How low can the lattice energy of rigid-ion Gd₂Zr₂O₇ be, over all crystal structures?

Ions are modelled as classical hard spheres with central point charges: Gd³⁺ of radius 1 Å, Zr⁴⁺ of radius 0.75 Å and O²⁻ of radius 1.4 Å. Two ions that don't overlap have the energy Z_i Z_j/r, with r in Å, so the unit is e²/(4πε₀ Å), about 14.4 eV. The radii only define a model, which needn't reproduce a real compound. Bound E₀, the infimum of the Ewald energy per formula unit over all periodic arrangements with the composition Gd₂Zr₂O₇, at any density and with any cell.

Bounds are rounded outwards (lower ones down, upper ones up), and the separate crystals' energies up. Gaps come from the printed bounds, as does the final percentage saved, which is rounded up.

Onsager spreads each charge over its ion's surface. By Newton's theorem no pair energy changes, and the total with the self-energies Z²/(2R) is a nonnegative field energy. So E₀ ≥ −(18/1 + 32/0.75 + 28/1.4)/2 ≈ −(18 + 42.6667 + 20)/2 ≥ −40.4. Shells of like sign may overlap, since that only lowers their repulsion. So the cations' shells can grow by δ if the anions' shrink by δ. The best δ solves 18/(1 + δ)² + 32/(0.75 + δ)² = 28/(1.4 − δ)², and δ = 0.45 gives E₀ ≥ −(18/1.45 + 32/1.2 + 28/0.95)/2 ≈ −(12.4138 + 26.6667 + 29.4737)/2 ≥ −34.28.

The contact distances are Gd–Gd 2, Gd–Zr 1.75, Gd–O 2.4, Zr–Zr 1.5, Zr–O 2.15, O–O 2.8, and the radius ratios are 0.71 and 0.54. Each structure type (or its antitype) below has its free parameters tuned within a range and is shrunk until ions touch. Only the nearest shells are listed.
type | O around Gd | O around Zr | touching, to 0.5% | volume (Å³) | E, at most
pyrochlore | 2 at 2.40, 6 at 2.72 | 6 at 2.15, 6 at 4.15 | Gd–O, Zr–O | 170 | −28.00
The first is Fd-3m (origin choice 1) with a = 11.09, Gd at (5/8, 5/8, 5/8), Zr at (1/8, 1/8, 1/8), O at (0.205, 0, 0) and (1/2, 1/2, 1/2). Separate crystals, Gd₂O₃ (corundum type, −10.427) + 2 ZrO₂ (rutile type, −8.927 each), give −28.28, which is lower.
The pyrochlore type lies 6.28 above the better smearing bound. No shells overlap in it, so all of that is field energy.

More generally, replace each pair energy by a smooth h_ij(r) that is no larger beyond contact. If the matrix of Fourier transforms ĥ_ij(k) is positive semidefinite, the sum of h over all pairs and self-pairs is a sum of squares over k, so E₀ ≥ −[2h_GdGd(0) + 2h_ZrZr(0) + 7h_OO(0)]/2. A semidefinite program takes h_ij as a Gaussian-smoothed pair energy plus a polynomial in r² times a Gaussian, and interval arithmetic verifies it. Its dual is the relaxed optimum, a set of neighbour shells (uncertified, and counted only above 0.02 neighbours) that no crystal need have. Gaps are relative to the best lattice energy found.
method | O touching Gd | O touching Zr | h_GdGd(0), h_ZrZr(0), h_OO(0) | lower bound | gap | seconds (per Gaussian width)
ionic radii | – | – | 9.000, 21.333, 2.857 | −40.4 | 43% | –
shifted radii | – | – | 6.207, 13.333, 4.211 | −34.28 | 21% | –
degree 3 | 6.88 | 11.4 | 5.307, 11.137, 4.193 | −31.12 | 10% | 1.5
degree 7 | 6.42 | 9.33 | 4.956, 10.266, 4.223 | −30.01 | 6.1% | 2.3
degree 15 | 6.42 | 9.17 | 4.965, 10.275, 4.198 | −29.94 | 5.9% | 4.7
degree 23 | 6.42 | 9.16 | 4.966, 10.277, 4.197 | −29.94 | 5.9% | 9.5
So −29.94 ≤ E₀ ≤ −28.28.

nearest shells | relaxed optimum | pyrochlore type
Gd around Gd | 0.88 at 3.87, 14.4 at 6.05 | 6 at 3.92, 12 at 6.79
Zr around Gd | 8.04 at 3.61, 5.54 at 5.79 | 6 at 3.92, 6 at 5.54
O around Gd | 6.42 at 2.40, 8.19 at 3.99 | 2 at 2.40, 6 at 2.72
Zr around Zr | 8.21 at 3.36, 18 at 5.52 | 6 at 3.92, 12 at 6.79
O around Zr | 9.16 at 2.15, 12.3 at 3.71 | 6 at 2.15, 6 at 4.15
O around O | 11.3 at 2.80, 14 at 4.28 | 3.43 at 2.86, 3.43 at 3.21
Without the hard cores between like charges, the bound falls to −30.66, and the optimum has O–O pairs at 2.52.

So forming Gd₂Zr₂O₇ from the separate crystals above can save at most 5.9% of their lattice energy.